Quantum Max Cut on a graph with 9 vertices and 12 edges

On 9 qubits, hᵢⱼ = (1 − SWAPᵢⱼ)/2 projects on a singlet. Bound the top eigenvalue λ of Σ hᵢⱼ over the 12 edges 1–2, 1–3, 2–3, 3–4, 3–5, 3–6, 3–7, 3–8, 3–9, 4–5, 6–7, 8–9.

Bounds are rounded outwards (lower ones down, upper ones up). Percentages come from the printed bounds.

Any state's score bounds λ from below. A maximum cut, {1,2,4…9} | {3}, misses 1–2, 4–5, 6–7, 8–9, and scores 8/2 as a product state. Singlets on the matching 1–3, 4–5, 6–7, 8–9 leave 1/4 on the other edges, and score 4 + 8/4 = 6.

From above, a star of d edges has Σh ≤ (d+1)/2, so the positive parts of 2⟨h⟩ − 1 form a fractional matching. Its dual, yᵢ + yⱼ ≥ 1 with y = 1/2 on every vertex, gives λ ≤ (12 + 4.5)/2 = 8.25.

Squares of Hermitian operators are nonnegative, and expand by h² = h and {hᵢⱼ, hᵢₖ} = (hᵢⱼ + hᵢₖ − hⱼₖ)/2. Images are under the 384 symmetries generated by (8 9), (6 7), (6 8)(7 9), (4 5), (4 6)(5 7), (1 2) and (1 4)(2 5).
  (3 − 2(h₁₂ + h₁₃ + h₂₃))² = 9 − 6(h₁₂ + h₁₃ + h₂₃), weight 1, 4 images
The weighted sum is ≥ 0, with constant 4×9 = 36. Each coefficient of −h should reach 6:
  1–2, 4–5, 6–7, 8–9: 6
  8 edges like 1–3: 6
So λ ≤ 36/6 = 6.

The matching state attains this, so λ = 6 exactly, and the stars are 38% off. At level k of a hierarchy, a semidefinite program finds the best sum of squares of degree-k polynomials in Paulis or swaps:
  Pauli level 1 (3 moments): λ ≤ 7.5001, 25% off
  swap level 1 (11 moments): λ ≤ 6.00001, <0.001% off

Total spin 9/2 scores 0. For each lower total spin S, the top eigenvalue, and its bound from swap level 1 with ⟨hS²⟩ = S(S+1)⟨h⟩ imposed:
  S = 7/2, irrep [8,1], dimension 9 − 1 = 8: 4.5; bound 4.501
  S = 5/2, irrep [7,2], dimension 36 − 9 = 27: 5; bound 5.179
  S = 3/2, irrep [6,3], dimension 84 − 36 = 48: 5.5; bound 5.960
  S = 1/2, irrep [5,4], dimension 126 − 84 = 42: 6; bound 6.001
Only S = 1/2 has a bound reaching λ.